A local energy with a node for a particle on the 4-sphere

(a) A particle on the unit 4-sphere has H = −∇² + V with V = 4 cos²θ (ħ²/2m = 1), where θ is the angle from a pole. E₀ < E₁ < … are its levels among functions of θ alone. Bound the excited level E₁.
(b) As in (a), with V = 6 cos²θ.
(c) As in (a), with V = 10 cos²θ.

Bounds are rounded outwards (lower ones down, upper ones up). Gaps and percentages come from the rounded numbers as printed.

(a) Here ∇²ψ = ψ″ + 3ψ′ cot θ, with weight sin³θ. With c = cos θ ∈ [−1, 1], V = 4c².

Let ξ = P exp(−∫W dθ) have one node in 0 < θ < π. States that vanish at ξ's node form a subspace of codimension one, on which Barta's argument works on each side, so E₁ ≥ inf U with U = Hξ/ξ = V + div W − W² + (2WP′ − ∇²P)/P and div W = W′ + 3W cot θ. W is chosen to cancel the pole, and primes mean d/dθ.

Take P = c and W = 0. Then
  2WP′ − ∇²P = 4c
  V + div W − W² = 4c²
  U = 4c² + 4
  U − 4 = 4c² ≥ 0
so E₁ ≥ 4.

Take P = c and W = −(9c/16) sin θ. Then
  2WP′ − ∇²P = 41c/8 − 9c³/8 = (41/8 − 9c²/8)c
  V + div W − W² = 81c⁴/256 + 223c²/256 + 9/16
  U = 81c⁴/256 − 65c²/256 + 91/16
  U − 169/30 = 81c⁴/256 − 65c²/256 + 13/240 = (81/256)(c² − 65/162)² + 1339/414720 ≥ 0
so E₁ ≥ 169/30 > 5.633.

Upper bound. The eigenvalues of H on any two-dimensional subspace, its Ritz values, lie above E₀ and E₁ in turn. Take φ = 1 and the orthogonal χ = c. Matrix elements are taken as (g, Hh) = ∫(g′h′ + Vgh). Averaging over the normalized measure, ⟨cⁿ⁺²⟩/⟨cⁿ⟩ = (n + 1)/(n + 5) and odd moments vanish, so ⟨c²⟩ = 1/5 and ⟨c⁴⟩ = 3/35. Then
  (φ, Hφ) = ⟨4c²⟩ = 4/5
  (φ, Hχ) = ⟨4c³⟩ = 0
  (χ, Hχ) = ⟨4c⁴ − c² + 1⟩ = 12/35 − 1/5 + 1 = 8/7
  ‖χ‖² = ⟨c²⟩ = 1/5
The Ritz values solve (E − 4/5)(E − 40/7) = 0, so E₀ ≤ 4/5 = 0.8 and E₁ ≤ 40/7 < 5.715.

So 5.633 ≤ E₁ ≤ 5.715, a gap of 1.7% of the spacing E₁ − E₀ (4.92). Numerically (uncertified) E₁ ≈ 5.6531. On the same scale the lower bounds 4.000 and 5.633 miss it by 34% and 0.41%, and the upper by 1.3%.

(b) With c = cos θ ∈ [−1, 1], V = 6c².

Take P = c and W = 0. Then
  2WP′ − ∇²P = 4c
  V + div W − W² = 6c²
  U = 6c² + 4
  U − 4 = 6c² ≥ 0
so E₁ ≥ 4.

Take P = c and W = −(5c/6) sin θ. Then
  2WP′ − ∇²P = 17c/3 − 5c³/3 = (17/3 − 5c²/3)c
  V + div W − W² = 25c⁴/36 + 41c²/36 + 5/6
  U = 25c⁴/36 − 19c²/36 + 13/2
  U − 1151/180 = 25c⁴/36 − 19c²/36 + 19/180 = (95/144)(c² − 2/5)² + 5c⁴/144 ≥ 0
so E₁ ≥ 1151/180 > 6.394.

Upper bound. Take φ = 1 and the orthogonal χ = c. Averaging over the normalized measure, ⟨cⁿ⁺²⟩/⟨cⁿ⟩ = (n + 1)/(n + 5) and odd moments vanish, so ⟨c²⟩ = 1/5 and ⟨c⁴⟩ = 3/35. Then
  (φ, Hφ) = ⟨6c²⟩ = 6/5
  (φ, Hχ) = ⟨6c³⟩ = 0
  (χ, Hχ) = ⟨6c⁴ − c² + 1⟩ = 18/35 − 1/5 + 1 = 46/35
  ‖χ‖² = ⟨c²⟩ = 1/5
The Ritz values solve (E − 6/5)(E − 46/7) = 0, so E₀ ≤ 6/5 = 1.2 and E₁ ≤ 46/7 < 6.572.

So 6.394 ≤ E₁ ≤ 6.572, a gap of 3.3% of the spacing E₁ − E₀ (5.38). Numerically (uncertified) E₁ ≈ 6.4353. On the same scale the lower bounds 4.000 and 6.394 miss it by 45% and 0.77%, and the upper by 2.5%.

(c) With c = cos θ ∈ [−1, 1], V = 10c².

Take P = c and W = 0. Then
  2WP′ − ∇²P = 4c
  V + div W − W² = 10c²
  U = 10c² + 4
  U − 4 = 10c² ≥ 0
so E₁ ≥ 4.

Take P = c and W = −(4c/3) sin θ. Then
  2WP′ − ∇²P = 20c/3 − 8c³/3 = (20/3 − 8c²/3)c
  V + div W − W² = 16c⁴/9 + 14c²/9 + 4/3
  U = 16c⁴/9 − 10c²/9 + 8
  U − 313/40 = 16c⁴/9 − 10c²/9 + 7/40 = (16/9)(c² − 5/16)² + 1/720 ≥ 0
so E₁ ≥ 313/40 > 7.82.

Upper bound. Take φ = 1 and the orthogonal χ = c. Averaging over the normalized measure, ⟨cⁿ⁺²⟩/⟨cⁿ⟩ = (n + 1)/(n + 5) and odd moments vanish, so ⟨c²⟩ = 1/5 and ⟨c⁴⟩ = 3/35. Then
  (φ, Hφ) = ⟨10c²⟩ = 2
  (φ, Hχ) = ⟨10c³⟩ = 0
  (χ, Hχ) = ⟨10c⁴ − c² + 1⟩ = 6/7 − 1/5 + 1 = 58/35
  ‖χ‖² = ⟨c²⟩ = 1/5
The Ritz values solve (E − 2)(E − 58/7) = 0, so E₀ ≤ 2 and E₁ ≤ 58/7 < 8.29.

So 7.82 ≤ E₁ ≤ 8.29, a gap of 7.5% of the spacing E₁ − E₀ (6.27). Numerically (uncertified) E₁ ≈ 7.916. On the same scale the lower bounds 4.00 and 7.82 miss it by 62% and 1.5%, and the upper by 6.0%.